13 strictly correlated electrons in a harmonic dot

In the continuous plane, 13 electrons have the angle-averaged density ρ of oscillator orbitals of unit length. By radial nodes and angular momentum, the occupations are 2 in (0, 0), 4 in (0, 1), 2 in (1, 0), 4 in (0, 2) and 1 in (1, 1). Pairs at distance d repel with w = 1/d. V is the least mean repulsion of any plan, a joint distribution of the 13 positions with density ρ.

Bounds on V and on integrals are rounded outwards (lower ones down, upper ones up), and percentages come from the printed numbers unless stated otherwise. The tangent's constant term is rounded down.

For a closed-form bound, project each position stereographically to a unit vector X in three dimensions, with r = 1.2 on the equator. Then 1/d = cc′/|X − X′| for c² = 2.4/(1.44 + r²). By its tangent in |X − X′|² near 1.5², 1/|X − X′| is at least 0.7037 + 0.2963 X·X′. The pair sums are squares of Σc and ΣcX less self-terms, and a mean square is at least the squared mean. With ∫ρc ≥ 11.11, ∫ρc² ≤ 10.04 and |∫ρcX| ≥ 0.30, this gives V ≥ ½[0.7037(11.11² − 10.04) + 0.2963(0.30² − 10.04)] ≥ 38.4.

Upper bounds. The mean number N(r) within r is 1, 2, … at r = 0.515, 0.745, 0.928, 1.09, 1.23, 1.37, 1.50, 1.63, 1.76, 1.92, 2.10, 2.35. Cut ρ into 2600 thin annuli of equal weight, deal them into 200 equally likely configurations, optimize each one's angles and rotate it at random. Placing electrons at N(r) = t, 1 + t, 2 + t, … for 0 < t < 1 gives V ≤ 43.941, the zigzag t, 2 − t, 2 + t, 4 − t, 4 + t, … gives 43.848, and annealing the deal gives 43.820 (8 s).

Lower bounds. Suppose w ≥ g = u(r) + u(r′) + Σ_{l≤L} K_l(r, r′) cos lθ at all radii and mutual angles θ, where each kernel K_l is positive semidefinite. Summed over all pairs and self-pairs, its term is a sum of squared multipole moments, which average at least those of ρ (zero for l > 0). So V ≥ 12∫ρu + ½∬ρρK₀ − ½Σ∫ρK_l(r, r). A semidefinite program finds g in 20 radial splines, and interval arithmetic checks it everywhere, lowering it slightly where needed. Gaps to the best plan are relative to its repulsion:
L | unknowns | V ≥ | gap | time | g at r = r′ = 1.4
0 | 210 | 30.246 | 31% | 4 s | 0.357
1 | 420 | 38.670 | 12% | 7 s | 0.503 + 0.216 cos θ
2 | 630 | 41.786 | 4.6% | 8 s | 0.589 + 0.338 cos θ + 0.106 cos 2θ
3 | 840 | 43.064 | 1.7% | 9 s | 0.646 + 0.425 cos θ + 0.174 cos 2θ + 0.059 cos 3θ
4 | 1050 | 43.569 | 0.57% | 10 s | 0.684 + 0.484 cos θ + 0.221 cos 2θ + 0.095 cos 3θ + 0.031 cos 4θ
6 | 1470 | 43.784 | 0.082% | 16 s | 0.720 + 0.543 cos θ + 0.270 cos 2θ + 0.134 cos 3θ + 0.061 cos 4θ + 0.023 cos 5θ + 0.005 cos 6θ
8 | 1890 | 43.786 | 0.078% | 20 s | 0.721 + 0.543 cos θ + 0.271 cos 2θ + 0.134 cos 3θ + 0.061 cos 4θ + 0.023 cos 5θ + 0.006 cos 6θ
Terms of g under 0.0005 in size are left out.

So 43.786 ≤ V ≤ 43.820. What follows is uncertified. In the best plan, multipole fluctuations account for 10% of the unrounded gap (l = 1), 6% (l = 2), 8% (l = 3), 3% (l = 4) and 2% (l = 6). The rest is any other l, w − g on the plan's pairs, and discretization.

The bound's derivative approximates the Kantorovich potential v = δV/δρ; a trap −v would balance the repulsion. The last three columns are averages over the best plan, for an electron at r and for the count within r:
r | N(r) | ρ | v − v(2.8) | r² × outward force | distance to nearest neighbour | count's variance
0.22 | 0.19 | 1.2 | 5.35 | 0.02 | 0.94 | 0.2
0.39 | 0.59 | 1.2 | 5.22 | 0.14 | 0.96 | 0.2
0.73 | 1.93 | 1.1 | 4.76 | 0.90 | 0.94 | 0.5
0.97 | 3.25 | 1.0 | 4.30 | 2.03 | 0.98 | 0.4
1.2 | 4.78 | 0.94 | 3.76 | 3.63 | 1.0 | 0.9
1.3 | 5.50 | 0.91 | 3.50 | 4.54 | 1.0 | 1.1
1.5 | 7.03 | 0.82 | 2.95 | 6.36 | 1.1 | 0.2
1.7 | 8.54 | 0.68 | 2.39 | 7.98 | 1.1 | 1.0
1.9 | 9.90 | 0.52 | 1.85 | 9.41 | 1.2 | 1.0
2.1 | 11.01 | 0.37 | 1.35 | 10.39 | 1.2 | 0.2
2.5 | 12.37 | 0.13 | 0.508 | 11.66 | 1.4 | 0.2
2.8 | 12.79 | 0.048 | 0 | 12.15 | 1.6 | 0.2

How closely the rounded series for g follow w at r = r′ = 1.4 (rounded and not yet lowered, they can slightly exceed it):
θ | w | L = 1 | L = 2 | L = 4 | L = 8
15° | 2.736 | 0.712 | 1.007 | 1.426 | 1.611
30° | 1.380 | 0.690 | 0.935 | 1.198 | 1.270
45° | 0.933 | 0.656 | 0.828 | 0.928 | 0.933
60° | 0.714 | 0.611 | 0.705 | 0.705 | 0.710
75° | 0.587 | 0.559 | 0.585 | 0.566 | 0.585
90° | 0.505 | 0.503 | 0.483 | 0.494 | 0.505
105° | 0.450 | 0.447 | 0.410 | 0.450 | 0.449
120° | 0.412 | 0.395 | 0.367 | 0.411 | 0.412
150° | 0.370 | 0.316 | 0.349 | 0.360 | 0.370
180° | 0.357 | 0.287 | 0.357 | 0.357 | 0.359

Each program's dual is a relaxed pair distribution. In any plan 13 + 2⟨Σ_{i<j} cos lθ⟩ is a mean square, but these distributions need to keep it nonnegative only for l ≤ L:
l | L = 1 | L = 2 | L = 4 | L = 8 | plan
1 | 0.3 | 0.1 | 0.3 | 0.3 | 0.5
2 | −137 | 1.7 | 0.4 | 0.6 | 0.6
3 | 48 | −127 | 1.9 | 0.5 | 1.2
4 | 150 | 58 | 8 | 8 | 7
5 | −40 | 27 | −75 | 6 | 4
6 | −104 | 125 | 75 | 2.8 | 3